Building Bazley's bound for ¹Σ⁺, ³Σ⁺ and ³Π in LiHe₂⁵⁺ (line with spacings R and 3R/2, R = 1 bohr)

Two electrons move in the continuum around fixed nuclei: He(1), Li and He(2) lie on a line in that order, with spacings R and 3R/2, where R = 1. In atomic units Ĥ = h₁ + h₂ + 1/r₁₂, with h = −∇²/2 − 2/r_He(1) − 3/r_Li − 2/r_He(2). Energies omit the nuclear repulsion, 6/1 + 6/1.5 + 4/2.5 = 11.6. The point group is C∞v, of whose rotations about the z axis only multiples of 45° are used to sort the states. In each of the sectors ¹Σ⁺ (totally symmetric), ³Σ⁺ and ³Π (transforming like x), the levels are E₀ ≤ E₁ ≤ …, with each multiplet counted once. Which configurations carry the lower bound on E₀?

Bounds are rounded outwards (lower ones down, upper ones up). Gaps and percentages come from the printed numbers.

The states of h below −1.11 are counted by the eigenvalues above 1 of its Birman–Schwinger kernel. Expanding that in 1950 Sturmians, with a bound on the rest, shows that eigenvalue number 32 is at most 0.975, so there are only 31: 11×σ + 6×π + 3×δ + φ. Gaussian orbitals |i⟩ approximate those, and 2×π + 2×σ more, marked °, allow for correlation. Bounds on their residuals prove h ≥ Σ eᵢ|i⟩⟨i| − 1.11(1 − P), where P projects on all 37. These are the main ones used below, with their radius about the centre of charge, their mean inverse distance from each kind of centre (which shows where they sit) and their e:

orbital | √⟨r²⟩ | ⟨1/r_He(1)⟩ | ⟨1/r_Li⟩ | ⟨1/r_He(2)⟩ | e
1σ | 0.630 | 1.14 | 2.92 | 0.64 | −7.909
2σ | 1.25 | 1.65 | 1.06 | 0.93 | −5.187
3σ | 1.44 | 0.97 | 1.03 | 1.61 | −4.567
1π | 1.30 | 0.78 | 1.01 | 0.57 | −3.622
4σ | 1.7 | 0.63 | 0.84 | 0.71 | −2.921
2π | 1.9 | 0.62 | 0.63 | 0.66 | −2.528
5σ | 2.2 | 0.62 | 0.67 | 0.62 | −2.347
6σ | 2.6 | 0.67 | 0.62 | 0.48 | −2.083
3π | 2.6 | 0.48 | 0.57 | 0.40 | −1.959
8σ | 3.3 | 0.38 | 0.42 | 0.40 | −1.566
9σ | 3.9 | 0.35 | 0.38 | 0.36 | −1.352
10σ | 4.4 | 0.37 | 0.36 | 0.28 | −1.227
6π | 4.4 | 0.30 | 0.35 | 0.27 | −1.200
12σ° | 2.1 | 0.65 | 2.08 | 1.22 | −0.452
8π° | 2.2 | 0.70 | 1.45 | 0.54 | −0.243

Without repulsion a configuration has its bare energy, the sum of its e. A state with an electron outside P is only known to lie above −7.909 − 1.11 = −9.019, a ceiling on every bound from these orbitals. Bazley's projection restores part of the repulsion: by Cauchy–Schwarz, 1/r₁₂ is at least the operator that is (Q r₁₂ Q)⁻¹ on a set Q of configurations and 0 elsewhere, so that replacement lowers every level. A bound is set either by an eigenvalue of the matrix inside Q or by something left outside. Q starts from the lowest configuration. Each later step adds the lowest one outside if that holds the bound down, and otherwise the one that gains most at that step. The first few give a certificate: with their bare energies D on a diagonal and a rounded matrix M ≥ Q r₁₂ Q, completing squares in D + M⁻¹ − x leaves as many negative ones as there are eigenvalues below x. That is done with the exact M⁻¹ and shown rounded, without terms under 0.0005, and rounding M and x can leave it a little below the table's row for the same configurations. The conclusions use each table's last row, and not these short certificates.

¹Σ⁺ has 13·14/2 (σ⊗σ) + 8·9/2 (π⊗π) + 3·4/2 (δ⊗δ) + 1·2/2 (φ⊗φ) = 134 configurations. From above, 256 correlated Gaussians give −14.1340, which leaves 1.6840 to recover from bare (1σ)².

added to Q | its bare energy | bound set by | E₀ ≥ | recovered
(1σ)² | −7.909 − 7.909 = −15.818 | Q's matrix | −14.476 | 79.7%
1σ 3σ | −7.909 − 4.567 = −12.476 | Q's matrix | −14.435 | 82.1%
1σ 4σ | −7.909 − 2.921 = −10.830 | Q's matrix | −14.411 | 83.6%
1σ 12σ° | −7.909 − 0.452 = −8.361 | Q's matrix | −14.397 | 84.4%
1σ 6σ | −7.909 − 2.083 = −9.992 | Q's matrix | −14.387 | 85.0%
1σ 8σ | −7.909 − 1.566 = −9.475 | Q's matrix | −14.378 | 85.5%
1σ 10σ | −7.909 − 1.227 = −9.136 | Q's matrix | −14.371 | 85.9%
all 134 |  | Q's matrix | −14.274 | 91.7%

For the first three, with x = −14.414:

rows of M | rows of M⁻¹, to four decimals | diagonal of D + M⁻¹ − x
0.746  −0.210  −0.149 | 1.4253  0.2055  0.1348 | 0.0213
−0.210  1.505  −0.074 | 0.2055  0.6955  0.0486 | 2.6335
−0.149  −0.074  1.688 | 0.1348  0.0486  0.6064 | 4.1904

The quadratic form is about 4.190(v₃ + 0.032v₁ + 0.012v₂)² + 2.633(v₂ + 0.077v₁)² + 0.0011v₁². Outside Q nothing is below 1σ 2σ at −13.096, so E₀ ≥ −14.414, against the table's −14.411.

³Σ⁺ has 13·12/2 (σ⊗σ) + 8·7/2 (π⊗π) + 3·2/2 (δ⊗δ) = 109 configurations. From above, 256 correlated Gaussians give −12.2772, which leaves 0.8188 to recover from bare 1σ 2σ.

added to Q | its bare energy | bound set by | E₀ ≥ | recovered
1σ 2σ | −7.909 − 5.187 = −13.096 | 1σ 3σ | −12.476 | 75.7%
1σ 3σ | −7.909 − 4.567 = −12.476 | Q's matrix | −12.362 | 89.6%
2σ 3σ | −5.187 − 4.567 = −9.754 | Q's matrix | −12.345 | 91.7%
1σ 5σ | −7.909 − 2.347 = −10.256 | Q's matrix | −12.335 | 92.9%
3σ 5σ | −4.567 − 2.347 = −6.914 | Q's matrix | −12.331 | 93.4%
1σ 4σ | −7.909 − 2.921 = −10.830 | Q's matrix | −12.329 | 93.7%
1σ 9σ | −7.909 − 1.352 = −9.261 | Q's matrix | −12.326 | 94.0%
all 109 |  | Q's matrix | −12.302 | 97.0%

For the first three, with x = −12.346:

rows of M | rows of M⁻¹, to four decimals | diagonal of D + M⁻¹ − x
1.358  −0.174  −0.286 | 0.7650  0.0763  0.0896 | 0.0150
−0.174  1.556  0.160 | 0.0763  0.6549  −0.0360 | 0.5249
−0.286  0.160  2.305 | 0.0896  −0.0360  0.4475 | 3.0395

The quadratic form is about 3.039(v₃ + 0.029v₁ − 0.012v₂)² + 0.524(v₂ + 0.148v₁)² + 0.0010v₁². Outside Q nothing is below 1σ 4σ at −10.830, so E₀ ≥ −12.346, against the table's −12.345.

³Π has 13·8 (σ⊗π) + 8·3 (π⊗δ) + 3·1 (δ⊗φ) = 131 configurations. From above, 256 correlated Gaussians give −10.7103, which leaves 0.8207 to recover from bare 1σ 1π.

added to Q | its bare energy | bound set by | E₀ ≥ | recovered
1σ 1π | −7.909 − 3.622 = −11.531 | Q's matrix | −10.804 | 88.6%
1σ 3π | −7.909 − 1.959 = −9.868 | Q's matrix | −10.785 | 90.9%
1π 4σ | −3.622 − 2.921 = −6.543 | Q's matrix | −10.779 | 91.6%
1σ 8π° | −7.909 − 0.243 = −8.152 | Q's matrix | −10.773 | 92.4%
1σ 6π | −7.909 − 1.200 = −9.109 | Q's matrix | −10.764 | 93.5%
3σ 1π | −4.567 − 3.622 = −8.189 | Q's matrix | −10.760 | 93.9%
2σ 2π | −5.187 − 2.528 = −7.715 | Q's matrix | −10.757 | 94.3%
all 131 |  | Q's matrix | −10.732 | 97.4%

For the first three, with x = −10.78:

rows of M | rows of M⁻¹, to four decimals | diagonal of D + M⁻¹ − x
1.375  −0.348  −0.169 | 0.7609  0.1057  0.0562 | 0.0099
−0.348  2.484  0.042 | 0.1057  0.4174  0.0001 | 1.3294
−0.169  0.042  2.208 | 0.0562  0.0001  0.4572 | 4.6942

The quadratic form is about 4.694(v₃ + 0.012v₁)² + 1.329(v₂ + 0.079v₁)² + 0.0009v₁². Outside Q nothing is below 1σ 2π at −10.437, so E₀ ≥ −10.78, against the table's −10.779.

Taking out of the full Q every configuration with an orbital of one symmetry lowers the bounds by:

orbitals | ¹Σ⁺ | ³Σ⁺ | ³Π
σ | 1.544 (to bare (1σ)²) | 0.794 (to bare 1σ 2σ) | 0.799 (to bare 1σ 1π)
π | 0.038 | 0.006 | 0.799 (to bare 1σ 1π)
δ | under 0.001 | under 0.001 | 0.005
φ | under 0.001 | unused | under 0.001

The full bounds took 32 s. In the vector that attains each (uncertified), the slack comes from the projected repulsion and from replacing h by e. Those two parts reach from the unrounded bound up to that vector's own true energy, and so need not add up to the gap to the Gaussians' upper bound. That gap is also given relative to the ionization energy (the ion's ground energy, from a separate trial function, less this level's upper bound: −7.905 + 14.134 = 6.229 for ¹Σ⁺, −7.905 + 12.277 = 4.372 for ³Σ⁺, −7.905 + 10.710 = 2.805 for ³Π).

sector | leading weights | true − projected repulsion | ⟨h₁ + h₂⟩ − bare | gap
¹Σ⁺ | (1σ)² 0.981, 1σ 3σ 0.011, 1σ 4σ 0.0021 | 1.6202 − 1.4680 = 0.1522 | 0.0098 | 0.1400 (2.2%)
³Σ⁺ | 1σ 2σ 0.968, 1σ 3σ 0.026, 1σ 5σ 0.0016 | 0.7841 − 0.7623 = 0.0218 | 0.0060 | 0.0248 (0.57%)
³Π | 1σ 1π 0.983, 1σ 3π 0.011, 1σ 2π 0.0017 | 0.7839 − 0.7654 = 0.0185 | 0.0063 | 0.0217 (0.77%)